The order of levels in a three-term power-law potential in three dimensions

A particle in three dimensions has H = −∇² + V with V = 2r⁴ + 2r³ − 10/r (ħ²/2m = 1). Let E(n, ℓ) be the level with n radial nodes and angular momentum ℓ ≥ 0. Place E(1, 1) among the nodeless levels E(0, ℓ).

Bounds are rounded outwards (lower ones down, upper ones up). Percentages come from the rounded numbers as printed.

Sector ℓ = 1. Writing ψ = rYf(r), with Y a spherical harmonic, makes f a radial function in 5 dimensions, with ∇²f = f″ + 4f′/r and weight r⁴. The isotonic potential V₀ = 49r²/4 − 14/(9r²) has levels eₙ = (7/2)(4n + 11/3). Since
  r²(V − V₀ + 35/2) = 2r⁶ + 2r⁵ − 49r⁴/4 + 35r²/2 − 10r + 14/9 = (r − 1/3)²[r(r − 4/3)²(2r + 26/3) + (335/36)(r − 407/335)² + 2741/27135] + 2r/81 + 53/2916 ≥ 0
min–max gives E(1, 1) ≥ 161/6 − 35/2 = 28/3.

Take φ = r² e^(−6r) and the orthogonal χ = (r − 3/4)φ. Matrix elements are taken as (g, Hh) = ∫(g′h′ + Vgh). Averaging over the normalized φ², ⟨rⁿ⁺¹⟩/⟨rⁿ⟩ = (n + 9)/12, so ⟨1/r²⟩ = 18/7, ⟨1/r⟩ = 3/2, ⟨r⟩ = 3/4, ⟨r²⟩ = 5/8, ⟨r³⟩ = 55/96, ⟨r⁴⟩ = 55/96, ⟨r⁵⟩ = 715/1152 and ⟨r⁶⟩ = 5005/6912. Then
  (φ, Hφ) = ⟨2r⁴ + 2r³ + 36 − 34/r + 4/r²⟩ = 55/48 + 55/48 + 36 − 51 + 72/7 = −407/168
  (φ, Hχ) = ⟨2r⁵ + r⁴/2 − 3r³/2 + 36r − 67 + 63/(2r) − 3/r²⟩ = 715/576 + 55/192 − 55/64 + 27 − 67 + 189/4 − 54/7 = 823/4032
  (χ, Hχ) = ⟨2r⁶ − r⁵ − 15r⁴/8 + 9r³/8 + 36r² − 100r + 357/4 − 225/(8r) + 9/(4r²)⟩ = 5005/3456 − 715/1152 − 275/256 + 165/256 + 45/2 − 75 + 357/4 − 675/16 + 81/14 = 18049/24192
  ‖χ‖² = ⟨r² − 3r/2 + 9/16⟩ = 5/8 − 9/8 + 9/16 = 1/16
The Ritz values solve (E + 407/168)(E − 18049/1512) = 677329/1016064, so E(0, 1) ≤ 7193/1512 − √((1357/189)² + 677329/1016064) < −2.46 and E(1, 1) ≤ 7193/1512 + √((1357/189)² + 677329/1016064) < 11.99.

Sector ℓ = 2, where ψ = r²f(r) times a harmonic and the weight is r⁶. The state f = e^(−a²r²/2) has ⟨rⁿ⁺²⟩/⟨rⁿ⟩ = (n + 7)/(2a²) and ⟨r⟩ = 16/(5√π·a), and kinetic energy 7a²/2. So ⟨H⟩ = 7a²/2 + 63/(2a⁴) + 128/(5√π·a³) − 32a/(3√π), which has a minimum near a = 1.94, and a = 2 gives E(0, 2) ≤ 14 + 63/32 + 16/(5√π) − 64/(3√π) < 5.74.

Sector ℓ = 3, where ψ = r³f(r) times a harmonic and the weight is r⁸. Here H ≥ inf U with U = V + div W − W² and div W = W′ + 8W/r. For W = 10r/3 + 1/(3r),
  div W = 30 + 7/(3r²) and W² = 100r²/9 + 20/9 + 1/(9r²)
  U = 2r⁴ + 2r³ − 100r²/9 + 250/9 − 10/r + 20/(9r²)
  r²(U − 62/5) = 2r⁶ + 2r⁵ − 100r⁴/9 + 692r²/45 − 10r + 20/9 = (r − 6/5)²[(r − 1/2)²(2r² + 1750r/243 + 500/81) + 1942r³/1215 + 923r²/324] + 217r⁴/24300 + 9011r³/60750 ≥ 0
so E(0, 3) ≥ 62/5 = 12.4.

So E(0, 2) < E(1, 1) < E(0, 3), with 9.33 ≤ E(1, 1) ≤ 11.99, a width of 19% of its numerical height above E(0, 1). Numerically (uncertified), E(1, 1) ≈ 10.609, E(0, 1) ≈ −3.259, E(0, 2) ≈ 5.652 and E(0, 3) ≈ 13.229.